Bazley's bounds for a two-electron quantum dot

Two electrons in ℝ² have H = ½(p₁² + p₂² + r₁² + r₂²) + V in oscillator units, with V = 0.5/r at distance r. In effective atomic units that is ω = 4. E is the lowest level with relative angular momentum 3 (a triplet) and an unexcited centre of mass.

Bounds are rounded outwards (lower ones down, upper ones up). Gaps and other percentages come from the printed numbers.

Write the state as f(r) times the free r³ exp(−r²/4). On f, H = 5 + K + V, and means ⟨…⟩ have the weight r⁷ exp(−r²/2). Here Krᵏ = k rᵏ − k(k + 6) rᵏ⁻², so Kr² = −16 + 2r² and Kr⁴ = −40r² + 4r⁴. ⟨Krᵏ⟩ = 0 and ⟨r⟩ = μ = (35/16)√(π/2) ≈ 2.741625 give ⟨r⁻¹⟩ = (1/7)μ, ⟨r²⟩ = 8, ⟨r³⟩ = 9μ, ⟨r⁴⟩ = 80, ⟨r⁵⟩ = 99μ, ⟨r⁶⟩ = 960, ⟨r⁷⟩ = 1287μ, ⟨r⁸⟩ = 13440 and ⟨r⁹⟩ = 19305μ.

K has eigenfunctions f₀ = 1, f₁ = 1 − (1/8)r² and f₂ = 1 − (1/4)r² + (1/80)r⁴, at 0, 2 and 4, and ⟨f₁²⟩ = ⟨1 − (1/4)r² + (1/64)r⁴⟩ = 1 − 2 + 5/4 = 1/4 and ⟨f₂²⟩ = ⟨1 − (1/2)r² + (7/80)r⁴ − (1/160)r⁶ + (1/6400)r⁸⟩ = 1 − 4 + 7 − 6 + 21/10 = 1/10. If P projects on the first n, Schwarz's inequality gives Bazley's V ≥ P(PV⁻¹P)⁻¹P. K plus this smaller operator is an n × n matrix with all other levels untouched, so its levels are lower bounds. V⁻¹ = r/0.5 needs
⟨f₀|r|f₀⟩ = ⟨r⟩ = μ
⟨f₀|r|f₁⟩ = ⟨r − (1/8)r³⟩ = μ − (9/8)μ = −(1/8)μ
⟨f₁|r|f₁⟩ = ⟨r − (1/4)r³ + (1/64)r⁵⟩ = μ − (9/4)μ + (99/64)μ = (19/64)μ
⟨f₀|r|f₂⟩ = ⟨r − (1/4)r³ + (1/80)r⁵⟩ = μ − (9/4)μ + (99/80)μ = −(1/80)μ
⟨f₁|r|f₂⟩ = ⟨r − (3/8)r³ + (7/160)r⁵ − (1/640)r⁷⟩ = μ − (27/8)μ + (693/160)μ − (1287/640)μ = −(7/128)μ
⟨f₂|r|f₂⟩ = ⟨r − (1/2)r³ + (7/80)r⁵ − (1/160)r⁷ + (1/6400)r⁹⟩ = μ − (9/2)μ + (693/80)μ − (1287/160)μ + (3861/1280)μ = (173/1280)μ.
Normalized, V⁻¹ ≈ [[5.483, −1.371, −0.2167], [−1.371, 6.511, −1.897], [−0.2167, −1.897, 7.411]], which is inverted before rounding.
n = 1 gives the level 0.5/(μ) ≈ 0.182 < 2, so E − 5 ≥ 0.182.
For n = 2, inverting and adding K gives [[0.1925, 0.0405], [0.0405, 2.1621]], with lowest eigenvalue 1.1773 − √(0.9848² + 0.0405²) ≈ 0.192 < 4, so E − 5 ≥ 0.191.
For n = 3, inverting and adding K gives [[0.1946, 0.0461, 0.0175], [0.0461, 2.1768, 0.0466], [0.0175, 0.0466, 4.1474]], with lowest eigenvalue 0.193 < 6, so E − 5 ≥ 0.193.

From above, ⟨1/r − (1/8)r⟩ = (1/7)μ − (1/8)μ = (1/56)μ and ⟨1/r − (1/4)r + (1/64)r³⟩ = (1/7)μ − (1/4)μ + (9/64)μ = (15/448)μ give the Ritz matrix [[0.196, 0.049], [0.049, 2.184]], with lowest eigenvalue 1.19 − √(0.994² + 0.049²) ≈ 0.195. Here are the bounds on E − 5, with gaps relative to V's shift of this level, about 0.194.
n | lower | upper | gap
1 | 0.182 | 0.196 | 7.2%
2 | 0.1916 | 0.1947 | 1.6%
4 | 0.19399 | 0.19449 | 0.26%
8 | 0.194401 | 0.194466 | 0.034%
16 | 0.1944576 | 0.1944648 | 0.0037%
32 | 0.19446397 | 0.19446469 | 0.00037%
The last step divides the gap by 0.0037/0.00037 ≈ 10 ≈ 2^3.3, and 98% of the rest is the lower bound's, measured from the middle of the final enclosure. Even functions miss the cusp f′(0)/f(0) = 1/14. Inner projections and Rayleigh–Ritz on 6 powers of r, odd ones included (20 ms), give 0.1944646744 ≤ E − 5 ≤ 0.1944646762. Altogether 5.1944646744 ≤ E ≤ 5.1944646762.